Using the spin of an open shell in a 2-RDM bound: 8 electrons in 6 orbitals of SeS at 2.04 Å

SeS, with its nuclei 2.04 Å apart along z. We keep 8 electrons in 6 atom-centred combinations of ROHF/def2-TZVP orbitals of the triplet, and freeze the other 42. They are 1 = sp(Se→S), 2 = sp(S→Se), 3 = px(Se), 4 = px(S), 5 = py(Se), 6 = py(S).

H = Σ h_pq E_pq + ½ Σ (pq|rs)(E_pq E_rs − δ_qr E_ps), where E_pq = a_p†a_q + b_p†b_q, and a and b annihilate up and down electrons. Our bounds are for this finite model, defined by these rounded integrals, with h_pq = h_qp, (pq|rs) = (qp|rs) = (rs|pq) and all others zero. All energies are in millihartree.
h11 = −2924, h22 = −3145, h33 = −2543, h44 = −2733, h55 = −2543, h66 = −2733, h12 = −468, h34 = −132, h56 = −132
(11|11) = 513, (11|22) = 365, (11|33) = 404, (11|44) = 281, (11|55) = 404, (11|66) = 281, (22|22) = 589, (22|33) = 274, (22|44) = 450, (22|55) = 274, (22|66) = 450, (33|33) = 427, (33|44) = 235, (33|55) = 378, (33|66) = 229, (44|44) = 466, (44|55) = 229, (44|66) = 415, (55|55) = 427, (55|66) = 235, (66|66) = 466
(12|12) = 21, (13|13) = 35, (14|14) = 4, (15|15) = 35, (16|16) = 4, (23|23) = 3, (24|24) = 40, (25|25) = 3, (26|26) = 40, (34|34) = 5, (35|35) = 24, (36|36) = 1, (45|45) = 1, (46|46) = 26, (56|56) = 5
(11|12) = 44, (11|34) = 15, (11|56) = 15, (22|12) = 46, (22|34) = 17, (22|56) = 17, (33|12) = 16, (33|34) = 3, (33|56) = 3, (44|12) = 17, (44|34) = 7, (44|56) = 6, (55|12) = 16, (55|34) = 3, (55|56) = 3, (66|12) = 17, (66|34) = 6, (66|56) = 7
(12|34) = 7, (12|56) = 7, (13|14) = 8, (13|23) = 3, (13|24) = 12, (14|23) = 3, (14|24) = 4, (15|16) = 8, (15|25) = 3, (15|26) = 12, (16|25) = 3, (16|26) = 4, (23|24) = 8, (25|26) = 8, (34|56) = 3, (35|46) = 3, (36|45) = 1

How cheaply can we narrow the window on the energy E of the lowest triplet, and how much comes from its spin alone? The variational 2-RDM (two-electron reduced density matrix) lower bound, or bootstrap, is a semidefinite program. Its unknowns are the one- and two-body moments (expectation values), and it minimizes ⟨H⟩ under conditions that the true state meets. The moments that it finds, the minimizer, need not be those of any state. They can be taken real, and averaged over spin rotations and the changes of orbitals' signs that leave H unchanged. For an open shell, averaging over rotations makes the program smaller but the bound weaker. We start with the sum rules ⟨N⟩ = 8, ⟨E_pq N⟩ = 8⟨E_pq⟩ and ⟨S²⟩ = 2, and with ⟨O†O⟩ ≥ 0 for every O that removes two electrons (the P condition), adds two (Q) or moves one (G). Our plan from the start is to take the state with Sz = S in place of the average over rotations. In the first step we compare that with some cheap conditions, and then we set a target for the gap. At each later step we try further conditions, going on to larger ones, up to a limit, if none gains much. We shortlist them by their results, and from that list keep the cheapest that meets the target, or else the cheapest that gains at least half as much as the best.

For orbital 1, say, α1 = a1†a1, β1 = b1†b1, α1′ = 1 − α1, n1 = E11, q1 = n1 − 1, and S1 is its spin. A configuration lists the number of electrons in each orbital. The upper bound comes from a trial state, here the lowest triplet eigenvector, at −13603.438. Its main configurations, with their weights rounded down, are 111221 18.4%, 112112 18.4%, 111212 11.2%, 021221 8.3%, 022112 8.3%, 112121 6.9%. Numbers are computed in floating point unless they are called proved. Proved bounds are rounded outwards. Unproved energies and gains can be off by 1 in their last digit, as we round them so that they add up. Working uses the printed numbers, an expectation value given without working uses the unrounded moments, and a 0 may be a small number rounded.

Step 1. P, Q and G give −13606.467, which leaves a gap of 3.029. We show a few of the moments, rounded, in units of 10⁻⁴. We mostly pick ones that differ a lot from the trial state's, or that a test below depends on.
moment | meaning | trial state | minimizer
S1·S2 | spin correlation of sp(Se→S) and sp(S→Se) | −4126 | −4191
S1·S3 | spin correlation of sp(Se→S) and px(Se) | 59 | 178
S1·S5 | spin correlation of sp(Se→S) and py(Se) | 59 | 178
S2·S3 | spin correlation of sp(S→Se) and px(Se) | −60 | −171
S2·S5 | spin correlation of sp(S→Se) and py(Se) | −60 | −171
E42² | a pair from sp(S→Se) to px(S) | −116 | −234
E62² | a pair from sp(S→Se) to py(S) | −116 | −234
Against the trial state, the minimizer changes the terms of H that move no electrons by −6.04. Among the others, it saves most on moving a pair from sp(S→Se) to px(S) (−0.47), then a pair from sp(S→Se) to py(S) (−0.47), then a pair from sp(Se→S) to px(Se) (−0.46).

To find the numbered tests, we scan thousands of simple inequalities at the minimizer, and pick a few that it breaks, favouring short ones with a large estimated gain.

Erdahl's T2 condition is ⟨O†O + OO†⟩ ≥ 0 for any sum O of products of a creator followed by two annihilators. The three-body terms cancel.
(1) This tests the spins and occupations of sp(Se→S), sp(S→Se) and py(Se) with the T2 operators u = b1†a1a2, v = b4†a2a4 and w = b5†a2a5, writing (u,v) for ⟨u†v + vu†⟩.
(u,u) = ⟨α1β1′α2 + α1′β1α2′⟩ = ⟨β1 − α1β1 + α1α2 − β1α2⟩ = 4739 − 1942 + 28 − 2822 = 3
(v,v) = ⟨α2α4β4′ + α2′α4′β4⟩ = ⟨β4 + α2α4 − α2β4 − α4β4⟩ = 7662 + 4000 − 3891 − 5333 = 2438
(w,w) = ⟨α2α5β5′ + α2′α5′β5⟩ = ⟨β5 + α2α5 − α2β5 − α5β5⟩ = 7324 + 3919 − 4033 − 4656 = 2554
(u,v) = ⟨a1†b4†b1a4⟩ = 109
(u,w) = ⟨a1†b5†b1a5⟩ = −119
(v,w) = ⟨−a4†b5†b4a5⟩ = 556
For O = 17u − v + w, (O,O) = 289(3) + 2438 + 2554 − 34(109) + 34(−119) − 2(556) = −3005, which is impossible. The trial state gives 2774. Mixing in 3005/5779 ≈ 52% of the trial state would repair it, so alone it can close at most that much of the gap.

T1 is like T2, but for products of three annihilators. Braces limit O to some orbitals. Three sets in braces give the orbitals for each of O's three factors. Doublet or quartet limits O to that spin. We can ask that a few orbitals have a positive reduced density matrix, with only the electron numbers and spins that the other orbitals can complete. Its higher moments are new unknowns, shared with any other condition on those orbitals.
A condition's cost is its number of Lagrange multipliers: one for an equation or inequality, and r(r + 1)/2 for each spin block with r rows, which makes 2034 for P, Q and G. Its least eigenvalue is that of its matrix at the current minimizer, in the moments' units, with a row for each distinct product of operators. Its gain is the rise in the bound when we add it and solve again. A density matrix has a row for each allowed state. Higher moments are chosen to make the least eigenvalue as large as possible, even where kept conditions share them.
Instead of averaging over rotations, we can take the member |ψ⟩ of the multiplet with Sz = S. Its up and down moments are then separate unknowns, the sum rules say that N↑ − 5, N↓ − 3 and S₊ = Σ a_p†b_p annihilate it, and each block has one change in Sz instead of one spin.
To search for good orbitals for a type of condition, we estimate the gains of many choices, solve with up to three of the most promising, and list the best. Other candidates may just take the orbitals of a numbered test. In all we solve with 12 conditions, and list 7.
condition | cost | least eigenvalue | gain
(1) alone | 1 | – | 0.020
T1 on {1,2,3,4} | 220 | −10 | 0.007
quartet T2 on {1,2,3,4} | 300 | −25 | 0.070
density matrix of {1,2,4,5} | 426 | −1.2 | 1.013
density matrix of {1,2,3,4} | 426 | −2.4 | 1.095
T2 on {3,4,5,6}†{1,2}{1,4,6} | 1200 | −22 | 0.501
P, Q and G for Sz = S | 5772 | – | 2.198
Taking Sz = S gains most in this table, but we put a low cap on the others' cost. Adding all of T1 instead would gain 0.249 at a cost of 2695. As planned, we take Sz = S from now on, and the gap falls to 0.831. We set a target of 0.07.

Step 2.
moment | meaning | trial state | minimizer
q3q5 | excess electrons in px(Se) times excess electrons in py(Se) | 1379 | 1353
α1 − β1 | spin density of sp(Se→S) | 13 | 23
α3 − β3 | spin density of px(Se) | 5334 | 5328
S1·S3 | spin correlation of sp(Se→S) and px(Se) | 59 | 71
E21² | a pair from sp(Se→S) to sp(S→Se) | 4200 | 4169

(2) This tests the amplitude for moving two electrons from sp(S→Se) and py(Se) to sp(Se→S) and py(S) with the T1 operators u = b2b3b5, v = b1b3b6 and w = b1b4b5.
(u,u) = ⟨β2β3β5 + β2′β3′β5′⟩ = ⟨1 − β2 − β3 − β5 + β2β3 + β2β5 + β3β5⟩ = 2086
(v,v) = ⟨β1β3β6 + β1′β3′β6′⟩ = ⟨1 − β1 − β3 − β6 + β1β3 + β1β6 + β3β6⟩ = 3302
(w,w) = ⟨β1β4β5 + β1′β4′β5′⟩ = ⟨1 − β1 − β4 − β5 + β1β4 + β1β5 + β4β5⟩ = 3302
(u,v) = ⟨b1†b6†b5b2⟩ = 2630
(u,w) = ⟨b1†b4†b3b2⟩ = 2630
(v,w) = ⟨b3†b6†b5b4⟩ = 3301
For O = 5u − 2v − 2w, (O,O) = 25(2086) + 4(3302) + 4(3302) − 20(2630) − 20(2630) + 8(3301) = −226, which is impossible. The trial state gives 93. So alone it can close at most 226/319 ≈ 71% of the gap.

Spin-resolved P, Q and G count only the part of O|ψ⟩ whose spin equals its Sz = M ≥ 0. With O′ = [S₊, O] and O″ = [S₊, O′], its squared norm is ⟨O†O⟩ − ⟨O′†O′⟩/(2M + 2) + ⟨O″†O″⟩/(2(2M + 2)(2M + 3)).
We solve with 14 conditions, and list 10.
condition | cost | least eigenvalue | gain
(2) alone | 1 | – | 0.050
(2) with any coefficients | 6 | −6.8 | 0.050
density matrix of {1,3,4} | 116 | – | 0.018
T2 on {4}†{1,5}{2,5,6} | 302 | −5.6 | 0.018
T1 on {1,2}{1,2,5}{1,2,6} | 362 | −6.3 | 0.053
density matrices of {1,3,4}, {1,5,6}, {2,3,4} and {2,5,6} | 464 | – | 0.101
T1 on {1,2,3,4} | 620 | −6.3 | 0.063
spin-resolved Q | 906 | −1.1 | 0.011
spin-resolved P | 906 | −0.24 | 0.000
spin-resolved G | 3960 | −12 | 0.164
We keep the density matrices of {1,3,4}, {1,5,6}, {2,3,4} and {2,5,6}, and the gap falls to 0.730.

Step 3.
moment | meaning | trial state | minimizer
q4q6 | excess electrons in px(S) times excess electrons in py(S) | 2051 | 2020
α1 − β1 | spin density of sp(Se→S) | 13 | 19
α3 − β3 | spin density of px(Se) | 5334 | 5328
S1·S3 | spin correlation of sp(Se→S) and px(Se) | 59 | 67
E21E43 | electrons from sp(Se→S) to sp(S→Se) and from px(Se) to px(S) | 3925 | 3871

(3) This tests the amplitude for moving two electrons from sp(S→Se) and px(Se) to sp(Se→S) and px(S) with the T1 operators u = b1b4b6, v = b2b3b6, w = b2b4b5 and x = b2b4b6.
(u,u) = ⟨β1β4β6 + β1′β4′β6′⟩ = ⟨1 − β1 − β4 − β6 + β1β4 + β1β6 + β4β6⟩ = 2086
(v,v) = ⟨β2β3β6 + β2′β3′β6′⟩ = ⟨1 − β2 − β3 − β6 + β2β3 + β2β6 + β3β6⟩ = 3295
(w,w) = ⟨β2β4β5 + β2′β4′β5′⟩ = ⟨1 − β2 − β4 − β5 + β2β4 + β2β5 + β4β5⟩ = 3295
(x,x) = ⟨β2β4β6 + β2′β4′β6′⟩ = ⟨1 − β2 − β4 − β6 + β2β4 + β2β6 + β4β6⟩ = 1304
(u,v) = ⟨b1†b4†b3b2⟩ = 2627
(u,w) = ⟨b1†b6†b5b2⟩ = 2627
(u,x) = ⟨−b2†b1 + b2†b1β4 + b2†b1β6⟩ = 349
(v,w) = ⟨b3†b6†b5b4⟩ = 3295
(v,x) = ⟨−b4†b3 + b4†b3β2 + b4†b3β6⟩ = 362
(w,x) = ⟨−b6†b5 + b6†b5β2 + b6†b5β4⟩ = 362
For O = 20u − 8v − 8w − x, (O,O) = 400(2086) + 64(3295) + 64(3295) + 1304 − 320(2627) − 320(2627) − 40(349) + 128(3295) + 16(362) + 16(362) = −4432, which is impossible. The trial state gives 570.

The Brillouin conditions are ⟨[H, E_pq]⟩ = 0, which holds in any eigenstate.
We solve with 14 conditions, and list 11.
condition | cost | least eigenvalue | gain
(3) alone | 1 | – | 0.078
(3) with any coefficients | 10 | −9.4 | 0.091
Brillouin conditions | 15 | – | 0.000
T1 on {1,2,4} | 92 | −0.39 | 0.000
density matrix of {1,2,6} | 116 | – | 0.009
density matrices of {1,2,3}, {1,2,4} and {1,2,6} | 348 | – | 0.018
T1 on {1,2}{3,4}{5,6} | 672 | −9.9 | 0.198
T2 on {1,2}†{3,4}{5,6} | 672 | −12 | 0.078
spin-resolved P | 906 | −0.44 | 0.000
spin-resolved Q | 906 | −2.4 | 0.012
spin-resolved G | 3960 | −9.7 | 0.111
We keep T1 on {1,2}{3,4}{5,6}, and the gap falls to 0.532.

Step 4. The unit is now 10⁻⁵.
moment | meaning | trial state | minimizer
q1q4 | excess electrons in sp(Se→S) times excess electrons in px(S) | 1249 | 1470
q1q5 | excess electrons in sp(Se→S) times excess electrons in py(Se) | −6857 | −7066
α3 − β3 | spin density of px(Se) | 53335 | 53284
α5 − β5 | spin density of py(Se) | 53335 | 53284
E21² | a pair from sp(Se→S) to sp(S→Se) | 41996 | 41746
Against the trial state, the minimizer changes the terms of H that move no electrons by −1.51. Among the others, it saves most on moving a pair from sp(Se→S) to sp(S→Se) (−0.05), then two electrons from sp(Se→S) and px(Se) to sp(S→Se) and px(S) (−0.05), then two electrons from sp(Se→S) and py(Se) to sp(S→Se) and py(S) (−0.05).

(4) This tests the amplitude for moving two electrons from sp(Se→S) and sp(S→Se) to px(Se) and px(S) with the T1 operators u = b1b2b5 and v = b3b4b5.
(u,u) = ⟨β1β2β5 + β1′β2′β5′⟩ = ⟨1 − β1 − β2 − β5 + β1β2 + β1β5 + β2β5⟩ = 26
(v,v) = ⟨β3β4β5 + β3′β4′β5′⟩ = ⟨1 − β3 − β4 − β5 + β3β4 + β3β5 + β4β5⟩ = 26
(u,v) = ⟨b3†b4†b2b1⟩ = −42
For O = u + v, (O,O) = 26 + 26 + 2(−42) = −32, which is impossible. The trial state gives 6.4. So alone it can close at most 32/38.4 ≈ 83% of the gap.

T2′ extends T2 by letting each of its two squares add its own single annihilators, on any of the same orbitals, to O.
We solve with 20 conditions, and list 12. From a long list like this one we also drop some at random, but never the best of all.
condition | cost | least eigenvalue | gain
(4) alone | 1 | – | 0.009
Brillouin conditions | 15 | – | 0.000
density matrix of {1,2,3} | 116 | – | 0.002
T1 on {3,4,5,6} | 620 | −8.9 | 0.007
spin-resolved P | 906 | 0 | 0.000
spin-resolved Q | 906 | −3.7 | 0.000
T1 on {2}{1,3,5}{1,2,3,4,5,6} | 1212 | −38 | 0.035
T1 on {1,5}{2,4}{1,2,3,4,5,6} | 2136 | −38 | 0.036
spin-resolved G | 3960 | −34 | 0.030
T2 on {1,2,3,4}†{1,2,4}{1,2,3,4} | 7740 | −13 | 0.007
all of T1 | 8610 | −40 | 0.067
T2′ on {1,2,3,4,5,6}†{1,2}{1,2,4,6} | 14040 | −53 | 0.289
We keep T2′ on {1,2,3,4,5,6}†{1,2}{1,2,4,6}, and the gap falls to 0.243.

Step 5.
moment | meaning | trial state | minimizer
α3 − β3 | spin density of px(Se) | 53335 | 53303
α5 − β5 | spin density of py(Se) | 53335 | 53303
S2·S3 | spin correlation of sp(S→Se) and px(Se) | −597 | −564
S2·S5 | spin correlation of sp(S→Se) and py(Se) | −597 | −564
E12E43 | electrons from sp(S→Se) to sp(Se→S) and from px(Se) to px(S) | 52681 | 52607

We solve with 8 conditions, and list 7.
condition | cost | least eigenvalue | gain
density matrices of {1,2,3}, {1,2,4}, {1,2,5} and {1,2,6} | 464 | – | 0.004
spin-resolved Q | 906 | −4.8 | 0.001
spin-resolved P | 906 | 0 | 0.000
T1 on {1,2,3,4,6} | 2660 | −12 | 0.002
spin-resolved G | 3960 | −7.5 | 0.004
all of T1 | 8610 | −21 | 0.027
T2 on {1,2,3,4,5,6}†{1,3,4,5,6}{1,3,4,5,6} | 47970 | −79 | 0.181
We keep T2 on {1,2,3,4,5,6}†{1,3,4,5,6}{1,3,4,5,6}, and the gap falls to 0.062.

That meets the target. All three spin-resolved conditions, in place of our additions, would leave 0.663. Leaving out each addition in turn would lose 0.000, 0.000, 0.293 and 0.181. So T1 on {1,2}{3,4}{5,6}, the costliest that the target can spare, could now be dropped, which would save 672 and leave a gap of 0.062. For comparison, P, Q and G for Sz = S would leave 0.465 with all of T1 at a cost of 8610, or 0.000 with all of T2′ at a cost of 109632.

For the conditions that we kept, the Lagrange multipliers write H as a constant plus terms with nonnegative expectation values (a sum-of-squares certificate, too long to print). Rounding them and the trial state, checking in exact arithmetic and rounding the result outwards proves −13603.500 ≤ E ≤ −13603.437.
Evaluating the certificate in the trial state shows where the remaining gap is, rounded so as to add up: 0.002 in Q, 0.010 in G, 0.028 in T2′ on {1,2,3,4,5,6}†{1,2}{1,2,4,6} and 0.022 in T2 on {1,2,3,4,5,6}†{1,3,4,5,6}{1,3,4,5,6}. The other conditions have under 0.001 each.